A Delsarte–Yudin test of an eigenspace embedding of the point graph of a generalized quadrangle of order (4, 4) as a ground state of 1/r⁴ on S³³

N = 85 classical particles lie on the unit sphere in ℝ³⁴, and r is the chord between two. The energy E sums 1/r⁴ over all 3570 pairs, and E₀ is its minimum. The candidate is the vertices of the point graph of a generalized quadrangle of order (4, 4), which is distance-regular with intersection array {20, 16; 1, 5}, projected on the eigenspace −5 of its adjacency matrix and normalized.

Bounds are rounded outwards (lower ones down, upper ones up). Unlike other decimals, differences from a bound (also as percentages) use its printed value.

A vertex has 20, 64 others at graph distances 1, 2. The eigenvalue equation for the inner products t_i at distance i reads 20t₁ = −5, 1 + 3t₁ + 16t₂ = −5t₁, so they are −1/4, 1/16. Their squares sum to 5/2 over all vertices, which confirms the dimension 85/(5/2) = 34.

With t = x·y = 1 − r²/2, a pair has f(t) = 1/(2 − 2t)². The zonal polynomials of S³³ are P₁ = t, P₂ = (34t² − 1)/33, P₃ = (12t³ − t)/11, P₄ = (456t⁴ − 72t² + 1)/385, … Decimals are calculated from unrounded values, and then rounded.
t | partners n | f | P₂ | P₃ | P₄
−1/4 | 20 | 4/25 | 3/88 | 1/176 | −1/224
1/16 | 64 | 64/225 | −37/1408 | −61/11264 | 1189/630784
So E/N = ½ Σ n f = 2408/225. The candidate's structure factors S_k = 1 + Σ n P_k are S₁ = 0, S₂ = 0, S₃ = 135/176, S₄ = 10165/9856, so it's a 2-design. Any configuration's S_k are sums of squares, and for h = Σ c_k P_k,
2E/N = 85c₀ − h(1) + Σ n (f − h) + Σ_(k≥1) c_k S_k.
A bound needs h ≤ f and c₁, c₂, … ≥ 0.

Interpolating f at its own −1/4, −1/4, 1/16, 1/16 gives Newton coefficients 4/25, 32/125, 512/1125, 57344/84375, and h = 130012/478125 + (142112/253125) P₁ + (349184/478125) P₂ + (157696/253125) P₃. It proves E₀/N ≥ 10.463, and misses the candidate by (c₃S₃)/2 ≈ 0.239.

In an ideal 3-design, the 84 partners would have Σt = −1, Σt² = 3/2, Σt³ = −1. Gauss quadrature puts them at the roots of 100t² + 66t − 1, that is at −0.6748, 0.0148, with weights 3.26, 80.74. Let h touch f nearby. The divided differences of f at −2/3, −2/3, 0, 0 are
order 0: 9/100, 9/100, 1/4, 1/4
order 1: 27/250, 6/25, 1/2
order 2: 99/500, 39/100
order 3: 36/125
Newton's products expand as
t + 2/3 = 2/3 + P₁
(t + 2/3)² = 145/306 + (4/3) P₁ + (33/34) P₂
(t + 2/3)²t = 2/51 + (19/36) P₁ + (22/17) P₂ + (11/12) P₃
So h = 4541/17000 + (131/250) P₁ + (9603/17000) P₂ + (33/125) P₃. The slack f − h = (9/500)(t + 2/3)²t²(21 − 16t)/(1 − t)² is nonnegative on [−1, 1). Hence E₀/N ≥ (85c₀ − h(1))/2 = (85 × 4541/17000 − 81/50)/2, and
10.542 ≤ E₀/N ≤ 10.703.

These bounds differ by 0.161, which is 18% of the 0.884 saved over random positions. Of the slack, 19.6% comes from t = −1/4, 17.0% from t = 1/16 and 63.4% from S₃. The candidate is not a ground state: numerical descent reaches a verified E/N ≤ 10.596, which is below the candidate's E/N by 0.106, or 66% of the gap. So 10.542 ≤ E₀/N ≤ 10.596.

Lower degrees give 10.25 (degree 1, contacts at −0.012) and 10.48 (degree 2, contacts at −1, 0.006).